Delsarte–Yudin and Cohn–Woo three-point bounds for 27 particles on the sphere S⁴ with the Gaussian core exp(−1.5r²)

N = 27 classical particles lie on the unit sphere in ℝ⁵, and r is the chord between two. The energy E sums exp(−1.5r²) over all 351 pairs, and E₀ is its minimum.

Bounds are rounded outwards (lower ones down, upper ones up). The percentages that pairs and triples leave or close come from the printed bounds, and shares of the slack are rounded so that they add up.

With t = x·y = 1 − r²/2, a pair has f(t) = exp(3t − 3). The zonal polynomials of S⁴ are P₁ = t, P₂ = (5t² − 1)/4, P₃ = (7t³ − 3t)/4, P₄ = (21t⁴ − 14t² + 1)/8, P₅ = (33t⁵ − 30t³ + 5t)/8, … By the addition theorem, each structure factor S_k = 1 + (2/27) Σ_pairs P_k(t) is a sum of squares. For h = Σ c_k P_k,
E = 364.5 c₀ − 13.5 h(1) + Σ_pairs (f − h) + 13.5 Σ_(k≥1) c_k S_k,
so E₀ ≥ 364.5 c₀ − 13.5 h(1) if h ≤ f and c₁, c₂, … ≥ 0.

Where should h touch f? The uniform moments are ⟨t^j⟩ = 0, 1/5, 0, 3/35, 0, … If S₁ to S_m vanished, a particle's 26 partners would have Σ t^j = 27⟨t^j⟩ − 1 = −1, 22/5, −1, 46/35, −1, … up to j = m. Rule m, the Gauss or Radau quadrature for these sums, puts w partners at each root t of a polynomial. As f's derivatives are nonnegative, its Hermite interpolant there is an h ≤ f. Each has c_k ≥ 0, and proves E₀ ≥ 13.5 Σ w f. The last column is the rule's own 1 + Σ w P_(m+1)(t), which no real configuration can make negative. All entries are calculated from the unrounded t and w.
m | polynomial | t (w) | f(t) | lower bound | S_(m+1)
1 | 26t + 1 | −1/26 (26) | 0.04436 | 15.5 | −5.5
2 | (t + 1)(125t − 17) | −1 (3.99), 0.136 (22.01) | 0.002479, 0.07487 | 22.37 | −5.1
3 | 105t² + 20t − 17 | −0.509 (11.21), 0.318 (14.79) | 0.01082, 0.1293 | 27.456 | −1.1
4 | (t + 1)(119t² + 6t − 17) | −1 (0.79), −0.404 (12.05), 0.354 (13.16) | 0.002479, 0.01482, 0.1438 | 27.995 | 0.64
At m = 5, 49t³ + 70t² − t − 10 has a root outside (−1, 1). Rule 4 has S₆ = 3.9, S₇ = −0.19, S₈ = 0.49, S₉ = 0.41, S₁₀ = 2.1. Imposing S_k ≥ 0 up to k = 18 gives 28.000.

For an explicit h of degree 4, round the nodes to −1, −0.4, −0.4, 0.4, 0.4 (doubled where h is tangent). Calculated unrounded and shown to 5 decimals, f's divided differences are
order 0: 0.00248, 0.015, 0.015, 0.1653, 0.1653
order 1: 0.02086, 0.04499, 0.18788, 0.4959
order 2: 0.04021, 0.17862, 0.38502
order 3: 0.09886, 0.25801
order 4: 0.11368
h = 0.00248 + 0.02086(t + 1) + 0.04021(t + 1)(t + 0.4) + 0.09886(t + 1)(t + 0.4)² + 0.11368(t + 1)(t + 0.4)²(t − 0.4)
= 0.04797 + 0.1466t + 0.24544t² + 0.25801t³ + 0.11368t⁴
= 0.1068 + 0.25717 P₁ + 0.25698 P₂ + 0.14743 P₃ + 0.04331 P₄.
Here f − h = (t + 1)(t + 0.4)²(t − 0.4)² f⁽⁵⁾(ξ)/120 ≥ 0, h(1) = 0.81169 and E₀ ≥ 27.97.

Could real particles follow rule 4? Call its shells A, B, C. The polynomials ℓ_a = Σ ℓ_ak P_k that are 1 on shell a and 0 on the others are 0.0708 + 0.0625 P₁ + 0.9917 P₂, 0.3402 − 1.4316 P₁ − 1.7718 P₂, 0.589 + 1.3691 P₁ + 0.7801 P₂. Sums of their products would be uniform averages, so a pair in shell c, at t, would carry 27 Σ ℓ_ak ℓ_bk P_k(t)/n_k − ℓ_a(1)δ_bc − ℓ_b(1)δ_ac triangles with the other sides a and b, where n_k = 1, 5, 14 counts harmonics. The table uses the unrounded t and ℓ, and takes each triangle on one of its sides.
ab on c | Gram determinant | count
AA on A | −4 | −0.239
AB on A | −1.971 | 0.608
AC on A | −0.418 | −0.582
BB on A | −0.653 | −1.889
BC on A | −0.003 | 13.328
CC on A | −0.5 | 0.418
BB on B | 0.378 | 4.101
BC on B | 0.664 | 7.07
CC on B | 0.486 | 5.223
CC on C | 0.713 | 7.359
The count is negative for AA on A, AC on A and BB on A. The count is positive, although a negative determinant forbids the triangle, for AB on A, BC on A and CC on A.

For three distinct particles x, y, z let u = x·y, v = x·z, p = y·z − uv and q = (1 − u²)(1 − v²). The zonal polynomials of the azimuths about x become Q₀ = 1, Q₁ = p, Q₂ = (4p² − q)/3, Q₃ = 2p³ − pq, Q₄ = (16p⁴ − 12p²q + q²)/5, Q₅ = (16p⁵ − 16p³q + 3pq²)/3, … Averaged over triples, M_k[i, j] = 25⟨u^i v^j Q_k⟩ + ⟨u^(i+j) (1 − u²)^k⟩ is positive semidefinite, by the same addition theorem, and the Gram determinant requires q ≥ p². A semidefinite program adds this up to total degree D, and interval arithmetic verifies its bound.
D | moments | nearest shells t (w) with w > 0.06, uncertified | lower bound | seconds
8 | 40 | −1 (0.4), −0.9 (0.7), −0.39 (11.9), 0.35 (12.2), 0.42 (0.9) | 28.024 | 0.2
10 | 66 | …, −0.87 (0.7), −0.4 (11.3), −0.08 (0.8), 0.36 (12.7), 0.58 (0.1) | 28.053 | 0.7
12 | 101 | −1 (0.6), −0.73 (1), −0.37 (11.4), 0.28 (2.7), 0.37 (10.3) | 28.067 | 0.9
14 | 146 | −0.83 (1.5), −0.38 (11.5), 0.35 (13.1) | 28.077 | 2.8
16 | 203 | −1 (0.6), −0.66 (1.5), −0.37 (10.5), 0.08 (1.5), 0.37 (11.9) | 28.0959 | 11
At D = 12, 14 and 16 the partners aren't all resolved into sharp shells. Each t is a group's mean, and the rms spread about the means is 0.04, 0.06 and 0.05.

The best of 1000 numerical descents has, numerically, 15 kinds of site, with t from −0.998 to 0.513. Its verified energy gives 28.0959 ≤ E₀ ≤ 28.1941. Random positions average 39.19, so the correlation energy (the amount that the upper bound saves) is 11.00. Pairs alone leave 1.8% of the correlation energy. Triples close 12.4% of that at D = 8, 27.3% at D = 10, 34.5% at D = 12, 39.7% at D = 14 and 49.4% at D = 16, leaving 0.89%.

At D = 12 the gain over pairs (uncertified) falls to 23% without M₁, 42% without M₂ and 20% without M₃. It stays above 95% without any one of q ≥ p², M₀, M₄ and M₅. These tests don't cover the other constraints. At D = 16, S₁ to S₈ are 0, 0.00092, 0, 0.056, 0.88, 3.2, 0.34, 0.58 in the relaxed optimum (where 0 means under 10⁻⁴) and 6.9×10⁻⁷, 0.0025, 0.0030, 0.10, 1.1, 2.7, 0.51, 0.61 in the trial. On the trial, the certificate's slack comes from penalized triangles (38%), M₂ (18%), M₃ (16%), M₇ (8%), M₄ (8%), M₁ (7%) and smaller terms (5%).